Proving Temple's hypothesis for ¹A₁, ³T₂ and ¹T₂ in two electrons on four charges 5/4 (regular tetrahedron, R = 1.5 bohr)

Two electrons move in the continuum around fixed point charges: X(1), X(2), X(3) and X(4) form a regular tetrahedron of edge R, where R = 1.5. In atomic units Ĥ = h₁ + h₂ + 1/r₁₂, with h = −∇²/2 − (5/4)/r_X(1) − (5/4)/r_X(2) − (5/4)/r_X(3) − (5/4)/r_X(4). Energies omit the Coulomb energy among the centres, 6·(25/16)/1.5 = 6.25. The point group is Td, with X(1) at (0.53, 0.53, 0.53), X(2) at (−0.53, −0.53, 0.53), X(3) at (0.53, −0.53, −0.53) and X(4) at (−0.53, 0.53, −0.53). In each of the sectors ¹A₁ (totally symmetric), ³T₂ (transforming like z) and ¹T₂, the levels are E₀ ≤ E₁ ≤ …, with each multiplet counted once. How much repulsion must a bound on E₁ keep for Temple's inequality to bound E₀?

Bounds are rounded outwards (lower ones and ρ down, upper ones up). Gaps and widths come from the printed numbers, and the gaps are rounded up.

For a normalized ψ of K symmetrized correlated Gaussians, λ = ⟨Ĥ⟩ is an upper bound and r = (Ĥ − λ)ψ is the residual. If λ < ρ ≤ E₁, then (Ĥ − E₀)(Ĥ − ρ) ≥ 0, which gives Temple's E₀ ≥ λ − ‖r‖²/(ρ − λ). Even with half its kinetic energy, h is certified to stay above −4.7. So with T the electrons' kinetic energy and any s > 0, Ĥ + c ≥ (T + s)/2 for c = 9.4 + s/2. Dividing the product by Ĥ + c discounts the residual's short wavelengths, and gives the weighted bound E₀ ≥ λ − μ(ρ + c)/(ρ − λ) for a certified μ ≥ 2⟨r|(T + s)⁻¹|r⟩. Both norms are rounded up far enough to cover the rounding of λ.

The states of h below −0.64 are counted by the eigenvalues above 1 of its Birman–Schwinger kernel. Expanding that in 1540 Sturmians, with a bound on the rest, shows that eigenvalue number 30 is at most 0.927, so there are only 29: 4×a₁ + 6×t₂ + 2×e + t₁. Gaussian orbitals |i⟩ approximate those, and 2×a₁ + 2×t₂ + e more, marked °, allow for correlation. Bounds on their residuals prove h ≥ Σ eᵢ|i⟩⟨i| − 0.64(1 − P), where P projects on all 39. These are the main ones used below, with their radius about the centre of charge and their e:

orbital | √⟨r²⟩ | e
1a₁ | 1.05 | −3.826
1t₂ | 1.44 | −2.529
2a₁ | 2.43 | −1.627
2t₂ | 2.30 | −1.399
3t₂ | 3.2 | −1.163
3a₁ | 4.4 | −0.889
4t₂ | 4.2 | −0.794
5t₂ | 4.2 | −0.767
5a₁° | 3.1 | −0.413
7t₂° | 2.9 | −0.273

Without repulsion a configuration has its bare energy, the sum of its e. A state with an electron outside P is only known to lie above −3.826 − 0.64 = −4.466, a ceiling on every bound from these orbitals. Bazley's projection restores part of the repulsion: by Cauchy–Schwarz, 1/r₁₂ is at least the operator that is (Q r₁₂ Q)⁻¹ on a set Q of configurations and 0 elsewhere, so that replacement lowers every level. A bound is set either by an eigenvalue of the matrix inside Q or by something left outside. Q starts from the lowest two configurations. Each later step adds the lowest one outside if that holds the bound down, and otherwise the one that gains most at that step. The first few give a certificate: with their bare energies D on a diagonal and a rounded matrix M ≥ Q r₁₂ Q, completing squares in D + M⁻¹ − x leaves as many negative ones as there are eigenvalues below x. That is done with the exact M⁻¹ and shown rounded, without terms under 0.0005, and rounding M and x can leave it a little below the table's row for the same configurations. The conclusions use each table's last row, and not these short certificates. Each table also shows how far below λ the two bounds on E₀ fall with that ρ, rounded up.

¹A₁ has 6·7/2 (a₁⊗a₁) + 8·9/2 (t₂⊗t₂) + 3·4/2 (e⊗e) + 1·2/2 (t₁⊗t₁) = 64 configurations. With K = 64 (69 s), λ = −6.78821142, ‖r‖² = 0.0342, s = 2, c = 10.4 and μ = 2.94×10⁻⁶.

added to Q | its bare energy | ρ set by | ρ | ρ − λ | Temple gap | weighted gap
nothing |  | 1a₁ 2a₁ | −5.453 | 1.33521142 | 0.0257 | 0.00001090
(1a₁)² | −3.826 − 3.826 = −7.652 | 1a₁ 2a₁ | −5.453 | 1.33521142 | 0.0257 | 0.00001090
1a₁ 2a₁ | −3.826 − 1.627 = −5.453 | (1t₂)² | −5.058 | 1.73021142 | 0.0198 | 0.00000908
(1t₂)² | −2.529 − 2.529 = −5.058 | Q's matrix | −5.019 | 1.76921142 | 0.0194 | 0.00000895
1a₁ 3a₁ | −3.826 − 0.889 = −4.715 | Q's matrix | −5.007 | 1.78121142 | 0.0193 | 0.00000891
1a₁ 5a₁° | −3.826 − 0.413 = −4.239 | Q's matrix | −4.990 | 1.79821142 | 0.0191 | 0.00000885
1t₂ 3t₂ | −2.529 − 1.163 = −3.692 | Q's matrix | −4.983 | 1.80521142 | 0.0190 | 0.00000883
all 64 |  | Q's matrix | −4.961 | 1.82721142 | 0.0188 | 0.00000876

Dropping the repulsion already gives ρ > λ. For the first three, with x = −5.02:

rows of M | rows of M⁻¹, to four decimals | diagonal of D + M⁻¹ − x
1.367  −0.352  −0.381 | 0.8004  0.0954  0.1588 | −1.8316
−0.352  2.429  0.315 | 0.0954  0.4330  −0.0578 | 0.0000
−0.381  0.315  1.731 | 0.1588  −0.0578  0.6232 | 0.5852

The quadratic form is about −1.832(v₁ − 0.052v₂ − 0.087v₃)² + 0.599(v₃ − 0.083v₂)² + 0.0009v₂². Outside Q nothing is below 1a₁ 3a₁ at −4.715, so E₁ ≥ −5.02, against the table's −5.019.

³T₂ has 6·8 (a₁⊗t₂) + 8·7/2 (t₂⊗t₂) + 8·3 (t₂⊗e) + 8·1 (t₂⊗t₁) + 3·1 (e⊗t₁) = 111 configurations. With K = 128 (81 s), λ = −5.7639882, ‖r‖² = 0.0257, s = 2, c = 10.4 and μ = 5.25×10⁻⁶.

added to Q | its bare energy | ρ set by | ρ | ρ − λ | Temple gap | weighted gap
nothing |  | 1a₁ 2t₂ | −5.225 | 0.5389882 | 0.0477 | 0.0000505
1a₁ 1t₂ | −3.826 − 2.529 = −6.355 | 1a₁ 2t₂ | −5.225 | 0.5389882 | 0.0477 | 0.0000505
1a₁ 2t₂ | −3.826 − 1.399 = −5.225 | 1a₁ 3t₂ | −4.989 | 0.7749882 | 0.0332 | 0.0000367
1a₁ 3t₂ | −3.826 − 1.163 = −4.989 | Q's matrix | −4.802 | 0.9619882 | 0.0268 | 0.0000306
1a₁ 7t₂° | −3.826 − 0.273 = −4.099 | Q's matrix | −4.798 | 0.9659882 | 0.0267 | 0.0000305
1a₁ 4t₂ | −3.826 − 0.794 = −4.620 | Q's matrix | −4.793 | 0.9709882 | 0.0265 | 0.0000304
1a₁ 5t₂ | −3.826 − 0.767 = −4.593 | Q's matrix | −4.789 | 0.9749882 | 0.0264 | 0.0000303
all 111 |  | Q's matrix | −4.775 | 0.9889882 | 0.0260 | 0.0000299

Dropping the repulsion already gives ρ > λ. For the first three, with x = −4.803:

rows of M | rows of M⁻¹, to four decimals | diagonal of D + M⁻¹ − x
1.871  −0.087  −0.296 | 0.5432  0.0173  0.0498 | −1.0088
−0.087  2.365  0.127 | 0.0173  0.4243  −0.0153 | 0.0023
−0.296  0.127  3.185 | 0.0498  −0.0153  0.3192 | 0.1332

The quadratic form is about −1.009(v₁ − 0.017v₂ − 0.049v₃)² + 0.136(v₃ − 0.107v₂)² + 0.0010v₂². Outside Q nothing is below 1a₁ 4t₂ at −4.620, so E₁ ≥ −4.803, against the table's −4.802.

¹T₂ has 6·8 (a₁⊗t₂) + 8·9/2 (t₂⊗t₂) + 8·3 (t₂⊗e) + 8·1 (t₂⊗t₁) + 3·1 (e⊗t₁) + 1·2/2 (t₁⊗t₁) = 120 configurations. With K = 128 (85 s), λ = −5.5343860, ‖r‖² = 0.0428, s = 2, c = 10.4 and μ = 1.16×10⁻⁵.

added to Q | its bare energy | ρ set by | ρ | ρ − λ | Temple gap | weighted gap
nothing |  | 1a₁ 2t₂ | −5.225 | 0.3093860 | 0.139 | 0.0001941
1a₁ 1t₂ | −3.826 − 2.529 = −6.355 | 1a₁ 2t₂ | −5.225 | 0.3093860 | 0.139 | 0.0001941
1a₁ 2t₂ | −3.826 − 1.399 = −5.225 | (1t₂)² | −5.058 | 0.4763860 | 0.0899 | 0.0001301
(1t₂)² | −2.529 − 2.529 = −5.058 | 1a₁ 3t₂ | −4.989 | 0.5453860 | 0.0785 | 0.0001151
1a₁ 3t₂ | −3.826 − 1.163 = −4.989 | Q's matrix | −4.807 | 0.7273860 | 0.0589 | 0.0000892
1a₁ 7t₂° | −3.826 − 0.273 = −4.099 | Q's matrix | −4.803 | 0.7313860 | 0.0586 | 0.0000888
1a₁ 4t₂ | −3.826 − 0.794 = −4.620 | Q's matrix | −4.798 | 0.7363860 | 0.0582 | 0.0000883
all 120 |  | Q's matrix | −4.783 | 0.7513860 | 0.0570 | 0.0000868

Dropping the repulsion already gives ρ > λ. For the first three, with x = −4.807:

rows of M | rows of M⁻¹, to four decimals | diagonal of D + M⁻¹ − x
1.431  −0.067  −0.205 | 0.7127  0.0328  0.0860 | −0.8353
−0.067  2.336  −0.337 | 0.0328  0.4413  0.0850 | 0.0233
−0.205  −0.337  1.828 | 0.0860  0.0850  0.5724 | 0.3214

The quadratic form is about −0.835(v₁ − 0.039v₂ − 0.103v₃)² + 0.330(v₃ + 0.268v₂)² + 0.0009v₂². Outside Q nothing is below 1a₁ 3t₂ at −4.989, so E₁ ≥ −4.989.

Below, E₀ is enclosed by λ and the smallest gap. Separate Ritz calculations bound E₁ from above. The width of E₀'s enclosure is given relative to the ionization energy (the ion's ground energy, from a separate trial function, less this level's upper bound: −3.826 + 6.788 = 2.962 for ¹A₁, −3.826 + 5.763 = 1.937 for ³T₂, −3.826 + 5.534 = 1.708 for ¹T₂).

sector | leading configurations of E₀ → E₁ (uncertified) | E₀ | width | E₁ | E₁ − E₀
¹A₁ | (1a₁)² (97%) → 1a₁ 2a₁ (91%) | [−6.78822018, −6.78821142] | 0.00030% | [−4.961, −4.940] | [1.827, 1.849]
³T₂ | 1a₁ 1t₂ (99%) → 1a₁ 2t₂ (93%) | [−5.7640181, −5.7639882] | 0.0015% | [−4.775, −4.760] | [0.988, 1.005]
¹T₂ | 1a₁ 1t₂ (94%) → 1a₁ 2t₂ (85%) | [−5.5344728, −5.5343860] | 0.0051% | [−4.783, −4.768] | [0.751, 0.767]

The second Ritz value of ψ's Gaussians, −4.907 in ¹A₁, −4.681 in ³T₂ and −4.674 in ¹T₂, is above E₁ and would be a false ρ. The lowest triplet is ³T₂, as the same methods give ³A₁ ≥ −5.020, ³E ≥ −4.715, ³T₁ ≥ −4.505 and at least −4.466 in every other sector.